Temple and Schur bounds for Cu₅ as a ring of 5

All 5 sites are Cu²⁺ (s = 1/2). H = Σ J Sᵢ·Sⱼ over 5 bonds (model values, cm⁻¹):
J = 12 on 1–2
J = 10 on 1–5, 3–4, 4–5
J = 8 on 2–3
Bound E(S), the lowest energy of total spin S, and find the ground state's spin.

Bounds are rounded outwards (lower ones down, upper ones up), and the squared elements w and the terms of Schur's sum are rounded up. Errors and differences come from the printed numbers.

With S(…) summing spins, H is H₀ = 12 S₁·S₂ + 10 S(3,5)·S₄ plus V = 10 S₁·S₅ + 8 S₂·S₃. If S(1,2), S(3,5) and S(3,4,5) have spins a, b and c, H₀ has Kambe's levels ε = 6 a(a+1) − 5 b(b+1) + 5 c(c+1) − 12.75. Piece by piece,
  10 S₁·S₅ ≥ −10×(1/2)×(1/2 + 1) = −7.5
  8 S₂·S₃ ≥ −8×(1/2)×(1/2 + 1) = −6
So V ≥ −7.5 − 6 = −13.5.

By Weyl, a sector's nth level is at least its nth ε − 13.5; ρ is this bound for n = 2. Its first Kambe state has ⟨H⟩ = η ≥ E, where each bond of V adds J × projection factors × the dot product of the groups it joins. V's squared elements w to other states follow from 6j symbols, and only nonzero ones are listed. Temple gives E ≥ η − Σw/(ρ − η) if η < ρ. The Schur complement gives E ≥ L if L < ρ and Σ w/(ε − 13.5 − L) ≤ η − L.

S = 1/2, 5 multiplets: (a, b, c) = (0, 1, 1/2) at ε = −19, (0, 0, 1/2) at −9, (1, 1, 1/2) at −7, (1, 0, 1/2) at 3, …
  η = −19 + 0 + 0 = −19, and ρ = −22.5.
  To (1, 1, 1/2) at −7: w = (10 − 8)²×1/12 < 0.3334
  To (1, 0, 1/2) at 3: w = (10 + 8)²×1/16 = 20.25
  To (1, 1, 3/2) at 8: w = (10 − 8)²×1/24 < 0.1667
  Temple fails, as η ≥ ρ.
  Schur: L = −22.501 works, as 0.3334/2.001 + 20.25/12.001 + 0.1667/17.001 ≤ 0.1667 + 1.6874 + 0.0099 = 1.864 ≤ 3.501. Only L < ρ stops L from rising, although V doesn't couple the first state to the second.

S = 3/2, 4 multiplets: (a, b, c) = (1, 1, 1/2) at ε = −7, (0, 1, 3/2) at −4, (1, 0, 1/2) at 3, (1, 1, 3/2) at 8.
  η = −7 + 10×(1/2)×(2/3)×(1/2) + 8×(1/2)×(2/3)×(1/2) = −4, and ρ = −17.5.
  To (0, 1, 3/2) at −4: w = (10 − 8)²×1/48 < 0.08334
  To (1, 0, 1/2) at 3: w = (10 − 8)²×1/48 < 0.08334
  To (1, 1, 3/2) at 8: w = (10 + 8)²×5/144 = 11.25
  Temple fails, as η ≥ ρ.
  Schur: L = −17.507 works, as 0.08334/0.007 + 0.08334/7.007 + 11.25/12.007 ≤ 11.9058 + 0.0119 + 0.937 = 12.8547 ≤ 13.507.

S = 5/2, 1 multiplet: (a, b, c) = (1, 1, 3/2) at ε = 8.
  η = 8 + 10×(1/2)×(1/3)×(3/2) + 8×(1/2)×(1/3)×(3/2) = 12.5, which is E.

Diagonalization certifies −19.9763 ≤ E(1/2) ≤ −19.9762. Errors from that upper end, relative to η − E ≈ −19 + 19.9762 = 0.9762, with Schur and Ritz keeping the lowest Kambe states exactly:
  Weyl: ≥ −32.5 (1283%)
  1 state: ≥ −22.501 (259%), ≤ −19 (100%)
  2 states: ≥ −22.476 (256%), ≤ −19.000 (100%)
  3 states: ≥ −21.034 (108%), ≤ −19.081 (92%)
  4 states: ≥ −19.9779 (0.17%), ≤ −19.9746 (0.16%)
Second-order perturbation theory, −19 − 0.3334/12 − 20.25/22 − 0.1667/27 ≈ −19.954, is too high by 2.3% of η − E.

So S = 1/2 is lowest, by between −17.507 + 19.9762 = 2.4692 and −4 + 19.9763 = 15.9763 cm⁻¹.